Lehmann's bounds on two ¹A₁ levels of BeH₂⁴⁺ (equilateral triangle, R = 2 bohr)

Two electrons move in the continuum around fixed nuclei: Be, H(1) and H(2) form an equilateral triangle of side R, where R = 2. In atomic units Ĥ = h₁ + h₂ + 1/r₁₂, with h = −∇²/2 − 4/r_Be − 1/r_H(1) − 1/r_H(2). Energies omit the nuclear repulsion, 1/2 + 2·4/2 = 4.5. The point group is C2v, with Be at (0, 0, 0.58), H(1) at (0, 1.00, −1.15) and H(2) at (0, −1.00, −1.15). In the sector ¹A₁ (totally symmetric), the levels are E₀ ≤ E₁ ≤ …, with each multiplet counted once. Enclose the lowest few together.

Energy bounds are rounded outwards (lower ones and ρ down, upper ones up), and certified gaps are rounded up. The height above E₀ and its percentage come from the printed bounds.

The states of h below −0.82 are counted by the eigenvalues above 1 of its Birman–Schwinger kernel. Expanding that in 1950 Sturmians, with a bound on the rest, shows that eigenvalue number 31 is at most 0.978, so there are only 30: 13×a₁ + 7×b₂ + 7×b₁ + 3×a₂. Gaussian orbitals |i⟩ approximate those, and 7×a₁ + 4×b₂ + 3×b₁ + a₂ more allow for correlation. Bounds on their residuals prove h ≥ Σ eᵢ|i⟩⟨i| − 0.82(1 − P), where P projects on all 45. These are the main ones used below, with their radius about the centre of charge, their mean inverse distance from each kind of centre (which shows where they sit) and their e:

orbital | √⟨r²⟩ | ⟨1/r_Be⟩ | ⟨1/r_H(1)⟩ | e
1a₁ | 0.716 | 4.00 | 0.50 | −9.011
2a₁ | 1.27 | 0.89 | 0.82 | −3.470
3a₁ | 1.8 | 1.04 | 0.38 | −2.747
4a₁ | 1.9 | 0.73 | 0.75 | −2.201
5a₁ | 2.3 | 0.52 | 0.50 | −1.737
6a₁ | 2.5 | 0.49 | 0.43 | −1.660
7a₁ | 3.4 | 0.50 | 0.27 | −1.392

Without repulsion a configuration has its bare energy, the sum of its e. A state with an electron outside P is only known to lie above −9.011 − 0.82 = −9.831, a ceiling on every bound from these orbitals. Bazley's projection restores part of the repulsion: by Cauchy–Schwarz, 1/r₁₂ is at least the operator that is (Q r₁₂ Q)⁻¹ on a set Q of configurations and 0 elsewhere, so that replacement lowers every level.

Alone in Q, a configuration is lifted by 1/⟨r₁₂⟩, which is less than its true ⟨1/r₁₂⟩, while the others stay at their bare energies. The lowest few are:

sector | configuration | bare | ⟨r₁₂⟩ | bare + 1/⟨r₁₂⟩ | ⟨1/r₁₂⟩
¹A₁ | (1a₁)² | −9.011 − 9.011 = −18.022 | 0.5467 | −16.19 | 2.50
¹A₁ | 1a₁ 2a₁ | −9.011 − 3.470 = −12.481 | 1.505 | −11.82 | 0.889
¹A₁ | 1a₁ 3a₁ | −9.011 − 2.747 = −11.758 | 1.368 | −11.03 | 1.02
¹A₁ | 1a₁ 4a₁ | −9.011 − 2.201 = −11.212 | 2.045 | −10.72 | 0.728
¹A₁ | 1a₁ 5a₁ | −9.011 − 1.737 = −10.748 | 2.291 | −10.31 | 0.521
¹A₁ | 1a₁ 6a₁ | −9.011 − 1.660 = −10.671 | 2.497 | −10.27 | 0.491
¹A₁ | 1a₁ 7a₁ | −9.011 − 1.392 = −10.403 | 2.893 | −10.06 | 0.490

That projection supplies a ρ ≤ Eₙ. Take the lowest n Ritz functions ψ of K correlated Gaussians, with upper bounds λ and residuals r = (Ĥ − λ)ψ. If their matrix of (Ĥ − x)(Ĥ − ρ) has k negative eigenvalues, then at least k levels lie between x and ρ, so Eₙ₋ₖ > x. That is Lehmann's bound. Even with half its kinetic energy, h is certified to stay above −18.5. So with T the electrons' kinetic energy and any s > 0, Ĥ + c ≥ (T + s)/2 for c = 37 + s/2. Dividing the product by Ĥ + c gives a weighted bound, in which (ρ + c)μ takes the place of ‖r‖² when x is near λ, for a certified μ ≥ 2⟨r|(T + s)⁻¹|r⟩. For comparison, "one by one" estimates the gap from applying that to single functions from the top down, each taking as its ρ the better of the result for the level above and Bazley's bound on it.

¹A₁ has 20·21/2 (a₁⊗a₁) + 11·12/2 (b₂⊗b₂) + 10·11/2 (b₁⊗b₁) + 4·5/2 (a₂⊗a₂) = 341 configurations. With Q made from the lowest orbitals:

orbitals | size of Q | E₀ ≥ | E₁ ≥ | E₂ ≥
1 | 1 | −16.193 | −12.481 | −11.758
2 | 3 | −16.174 | −11.804 | −11.758
3 | 4 | −16.173 | −11.803 | −11.758
4 | 5 | −16.170 | −11.802 | −11.758
6 | 10 | −16.140 | −11.800 | −11.212
9 | 21 | −16.125 | −11.767 | −10.996
13 | 34 | −16.121 | −11.762 | −10.995
30 | 153 | −16.104 | −11.754 | −10.963
37 | 233 | −16.064 | −11.740 | −10.939
45 | 341 | −15.830 | −11.712 | −10.885

Take n = 2, ρ = −10.885, s = 10 and c = 42. In brackets is each Ritz value's gap to its weighted lower bound, with both rounded outwards:

K | λ₀ | λ₁ | seconds
8 | −15.626 (2.129) | −11.563 (4.579) | 0.5
16 | −15.651 (0.149) | −11.659 (1.827) | 0.8
32 | −15.659 (0.027) | −11.681 (0.269) | 1.9
64 | −15.6607 (0.0027) | −11.685 (0.023) | 5.4
128 | −15.66086 (0.00022) | −11.6854 (0.0022) | 17
256 | −15.660877 (0.000032) | −11.68548 (0.00039) | 63

At K = 256, the certified gaps compare with the estimates from the matrix's diagonal alone:

level | ‖r‖²/(ρ − λ) | unweighted gap | μ(ρ + c)/(ρ − λ) | weighted gap | one by one
E₀ | 1.21/4.775877 ≈ 0.25 | 0.26 | 4.76×10⁻⁶·31.115/4.775877 ≈ 3.1×10⁻⁵ | 0.000032 | 3.6×10⁻⁵
E₁ | 1.14/0.80048 ≈ 1.4 | 1.5 | 9.54×10⁻⁶·31.115/0.80048 ≈ 0.00037 | 0.00039 | 0.00037

level | leading configurations (uncertified) | best enclosure | height above E₀
E₀ | (1a₁)² 98% | [−15.660909, −15.660877] | —
E₁ | 1a₁ 2a₁ 93%, 1a₁ 4a₁ 5% | [−11.68587, −11.68548] | [3.975007, 3.975429] (±0.0053%)